Temple's bound for HeH₅⁶⁺ as a centred trigonal bipyramid

Nucleus 1 (charge 2) is at (0,0,0); nuclei 2–4 (charge 1) are at height z = 0, 3 from the z axis, at azimuths 0°, 120° and 240°; nucleus 5 (charge 1) is at (0,0,1.8); nucleus 6 (charge 1) is at (0,0,−1.8). They are held fixed. An electron in ℝ³, at distances r₁, …, r₆ from them, has H = −½Δ − 2/r₁ − 1/r₂ − … − 1/r₆ in atomic units. We enclose its ground energy E from a trial function's mean ⟨H⟩ and variance σ².

Bounds are rounded outwards (lower ones down, upper ones up), and gaps come from the printed numbers. Each basis's ⟨H⟩ and Eckart's numerator are rounded up, and ρ and Eckart's denominator down.

The point group D₃h makes the sites within {2–4} and {5,6} equivalent. The distances, which the sums use unrounded, are
site | to 1 | to 2 | to 3 | to 4 | to 5 | to 6 | others' charge/distance, summed | ⟨H⟩ in its 1s orbital
1 | 0 | 3 | 3 | 3 | 1.8 | 1.8 | 2.11 | −4.11
2 | 3 | 0 | 5.20 | 5.20 | 3.50 | 3.50 | 1.62 | −2.11
5 | 1.8 | 3.50 | 3.50 | 3.50 | 0 | 3.6 | 2.25 | −2.66

The ground state has no node, so the group leaves it unchanged, and all trial functions below are invariant too. If ρ is at most the next level of that symmetry, then ⟨(H−E)(H−ρ)⟩ ≥ 0, so E ≥ ⟨H⟩ − σ²/(ρ − ⟨H⟩) once ⟨H⟩ < ρ. Birman–Schwinger with N Sturmian shells on each of the 6 sites and a bounded tail certifies these floors under the first three such levels:
N | lowest | second | third | time
2 | −6.73 | −4.53 | −4.50 | 30 ms
4 | −4.73 | −2.89 | −2.54 | 20 ms
6 | −4.30 | −2.57 | −2.21 | 30 ms
8 | −4.20 | −2.49 | −2.16 | 50 ms
12 | −4.15 | −2.45 | −2.14 | 0.2 s
19 | −4.124 | −2.430 | −2.126 | 3.5 s
So take ρ = −2.43.

As a first trial function u, add up
3e^(−0.4r₁²) + 10e^(−2r₁²) + 7e^(−12r₁²);
e^(−2rᵢ²) for i = 5,6.
With T = −½Δ and V = T − H, normalized u has ⟨T⟩ = 1.79, ⟨V⟩ = 5.87, ‖Tu‖² = 12.16, 2⟨Tu,Vu⟩ = 39.75 and ⟨V²⟩ = 47.61. So ⟨H⟩ is in [−4.09, −4.08] and σ² = ‖Hu‖² − ⟨H⟩² ≈ 12.16 − 39.75 + 47.61 − 16.65, from unrounded integrals, is at most 3.37, which gives E ≥ −4.09 − 3.37/1.65 ≥ −6.14.

Now give each site Gaussians with exponents 0.1×2.5ʲ, j = 0–31 for s, 1–10 for p, 1–6 for d and 2–4 for f, and keep their combinations of that symmetry; the interval integrals take 8.0 s. Temple uses the Ritz vector, and Lehmann's bound is Temple's maximized over the basis, which grows in j or in angular momentum, whichever gives the smaller σ². The split is the percentage of σ² within 0.06 of a site, from 0.06 to 0.6, and beyond 0.6 (uncertified).
basis | size | ⟨H⟩ | σ² ≤ | split | Temple | Lehmann | its gap/(−E)
s, j≤3 | 12 | −3.942 | 4.12 | 40/53/7 | −6.67 | −4.67 | 18%
s, j≤6 | 21 | −4.108 | 2.89 | 88/12/<1 | −5.84 | −4.42 | 7.6%
s, j≤10 | 33 | −4.113 | 0.581 | 98/1/1 | −4.46 | −4.23 | 2.8%
s, j≤15 | 48 | −4.1136 | 0.0705 | 85/4/11 | −4.156 | −4.150 | 0.88%
s, j≤20 | 63 | −4.11365 | 0.0170 | 36/18/46 | −4.1238 | −4.1227 | 0.22%
sp, j≤20 | 83 | −4.11517 | 0.0107 | 59/10/31 | −4.1216 | −4.1208 | 0.14%
sp, j≤25 | 98 | −4.11517 | 0.00514 | 15/20/65 | −4.1183 | −4.1176 | 0.059%
spd, j≤25 | 122 | −4.115633 | 0.000839 | 74/5/21 | −4.11614 | −4.11610 | 0.011%
spd, j≤31 | 140 | −4.115633 | 0.000273 | 20/14/66 | −4.11580 | −4.11577 | 0.0033%
spdf, j≤31 | 155 | −4.1156485 | 0.000147 | 39/20/41 | −4.115736 | −4.115709 | 0.0015%
In the last row Temple's bound is 0.000147/1.69 ≈ 8.7×10⁻⁵ under ⟨H⟩, and beats the Sturmian floor −4.124.

Raising the top exponent from 954 to 93132 divides σ² by 8.2 and lifts Temple's bound by 0.30, while the unrounded ⟨H⟩ moves by 2×10⁻⁵. A missing cusp costs variance in proportion to (charge × ψ)² at the site. The best ψ has |ψ| = 1.6 at {1}, |ψ| = 0.0066 at {2–4} and |ψ| = 0.099 at {5,6}, which, counting every site, predicts shares of 100%, <1% and <1%; within 0.06 of the sites, the row s, j≤10 has 100%, <1% and <1%. In the row s, j≤6, Lehmann's vector cuts Temple's error, measured from −4.1156485, 5.7-fold although only 32% of it is the wanted state; 66% is the last row's second Ritz state, at −2.42.

Leaving out some of the 155 functions moves the two unrounded bounds as follows:
left out | ⟨H⟩ rises by | Lehmann falls by
j>10 | 2.3×10⁻⁵ | 0.064
exponents up to 0.25 | 0.00014 | 6.0×10⁻⁵
p | 0.00024 | 0.0010
d | 0.00040 | 0.0013
f | 1.5×10⁻⁵ | 5.8×10⁻⁵
those on {1} | 0.42 | 0.089
those on {2–4} | 5.1×10⁻⁵ | 4.9×10⁻⁵
those on {5,6} | 0.0022 | 0.0020

The second level's floor from N = 2, −4.53, is under E itself and can't serve as ρ. With ρ = −2.89 from N = 4, Temple's last gap would be 0.00012 in place of 8.7×10⁻⁵. Ignoring symmetry, ρ couldn't exceed the first excited level, about −2.70 (uncertified), which would widen the gap at least 1.1-fold. Lehmann's method with two levels under ρ = −2.13 gives E ≥ −4.115700. Its floor for the second level of this symmetry, with the second Ritz value, puts that level in [−2.42478, −2.42453], which is [1.69086, 1.69117] above E. By Eckart's inequality, at most (⟨H⟩ − E)/(ρ − E) ≤ 5.2×10⁻⁵/1.68 ≤ 3.1×10⁻⁵ of the last Ritz vector's squared norm lies outside the true state. Altogether −4.1157 ≤ E ≤ −4.1156485.